The order of the low levels of Li₂H⁵⁺ (isosceles triangle with apex angle 90°, R = 2 bohr)

Two electrons move in the continuum around fixed nuclei: Li(1) and H are each a distance R from Li(2), at an angle of 90°, where R = 2. In atomic units Ĥ = h₁ + h₂ + 1/r₁₂, with h = −∇²/2 − 3/r_Li(1) − 3/r_Li(2) − 1/r_H. Energies omit the nuclear repulsion, 3/2 + 9/2 + 3/2.828 ≈ 7.061. The point group is Cs, with Li(1) at (1.18, 0, 0), Li(2) at (−0.76, −0.49, 0) and H at (−1.25, 1.46, 0). Levels are numbered 1¹A′, 2¹A′, … in each sector. How much of their order can be proved?

Bounds are rounded outwards (lower ones down, upper ones up). Gaps come from the printed numbers.

The states of h below −1.67 are counted by the eigenvalues above 1 of its Birman–Schwinger kernel. Expanding that in 1518 Sturmians, with a bound on the rest, shows that eigenvalue number 16 is at most 0.978, so there are only 15: 11×a′ + 4×a″. Gaussian orbitals |i⟩ approximate those, and 7×a′ + 2×a″ more allow for correlation. Bounds on their residuals prove h ≥ Σ eᵢ|i⟩⟨i| − 1.67(1 − P), where P projects on all 24. These are the main ones used below, with their radius about the centre of charge, their mean inverse distance from each kind of centre (which shows where they sit) and their e:

orbital | √⟨r²⟩ | ⟨1/r_Li(1)⟩ | ⟨1/r_Li(2)⟩ | ⟨1/r_H⟩ | e
1a′ | 1.07 | 1.00 | 2.43 | 0.47 | −6.567
2a′ | 1.24 | 2.50 | 1.08 | 0.39 | −6.329
3a′ | 1.43 | 0.69 | 0.84 | 0.79 | −3.380
4a′ | 1.50 | 0.79 | 0.85 | 0.50 | −3.168
1a″ | 1.6 | 0.66 | 0.73 | 0.43 | −3.090

Without repulsion a configuration has its bare energy, the sum of its e. A state with an electron outside P is only known to lie above −6.567 − 1.67 = −8.237, a ceiling on every bound from these orbitals. Bazley's projection restores part of the repulsion: by Cauchy–Schwarz, 1/r₁₂ is at least the operator that is (Q r₁₂ Q)⁻¹ on a set Q of configurations and 0 elsewhere, so that replacement lowers every level. Here Q holds all 576 products, and the true Ĥ in the same space gives upper bounds (11 s). Each gap is relative to the level's distance below the one-electron ion at −6.562.

level | leading configuration (uncertified) | its bare energy | lower | upper | gap
1¹A′ | (1a′)² 48% | −6.567 − 6.567 = −13.134 | −12.416 | −12.397 | 0.33%
1³A′ | 1a′ 2a′ over 99% | −6.567 − 6.329 = −12.896 | −12.381 | −12.364 | 0.29%
2¹A′ | (1a′)² 46% | −6.567 − 6.567 = −13.134 | −11.448 | −11.280 | 3.6%
3¹A′ | (2a′)² 71% | −6.329 − 6.329 = −12.658 | −11.178 | −10.998 | 4.1%
2³A′ | 1a′ 3a′ 87% | −6.567 − 3.380 = −9.947 | −9.344 | −9.324 | 0.72%
4¹A′ | 1a′ 3a′ 67% | −6.567 − 3.380 = −9.947 | −9.293 | −9.259 | 1.3%
3³A′ | 2a′ 3a′ 78% | −6.329 − 3.380 = −9.709 | −9.160 | −9.139 | 0.81%
5¹A′ | 2a′ 3a′ 62% | −6.329 − 3.380 = −9.709 | −9.124 | −9.092 | 1.3%
1³A″ | 1a′ 1a″ 95% | −6.567 − 3.090 = −9.657 | −9.058 | −9.038 | 0.81%
4³A′ | 1a′ 4a′ 89% | −6.567 − 3.168 = −9.735 | −9.058 | −9.031 | 1.1%
1¹A″ | 1a′ 1a″ 92% | −6.567 − 3.090 = −9.657 | −9.016 | −8.983 | 1.4%

The same calculation puts every other level at −8.959 or above, so exactly 6·1 + 5·3 = 21 states lie lower, counting each level's spin and spatial degeneracy. The proved order is 1¹A′ < 1³A′ < 2¹A′ < 3¹A′ < 2³A′ < 4¹A′ < 3³A′ < 5¹A′ < {1³A″, 4³A′} < 1¹A″, with overlapping enclosures in braces. Repulsion puts 5¹A′ below 4³A′, although 2a′ 3a′ starts 0.026 above 1a′ 4a′.

Separate Temple–Lehmann bounds with correlated Gaussians narrow 1¹A′ to [−12.397843, −12.3977863], 1³A′ to [−12.3651351, −12.3651167], 2¹A′ to [−11.293785, −11.293685], 3¹A′ to [−11.01268, −11.01253] and 1³A″ to [−9.04844, −9.04062].

Where one configuration makes up at least half of both a triplet and a singlet of the same symmetry, the best of these enclosures test Hund's rule. The means are those of the pure configuration in each spin:

configuration | levels | ⟨r₁₂⟩ | ⟨1/r₁₂⟩ | singlet − triplet | lower level
1a′ 3a′ | 2³A′, 4¹A′ | 1.75, 1.67 | 0.670, 0.815 | [0.031, 0.085] | triplet
2a′ 3a′ | 3³A′, 5¹A′ | 1.93, 1.86 | 0.614, 0.717 | [0.015, 0.068] | triplet
1a′ 1a″ | 1³A″, 1¹A″ | 1.79, 1.68 | 0.661, 0.761 | [0.02462, 0.06544] | triplet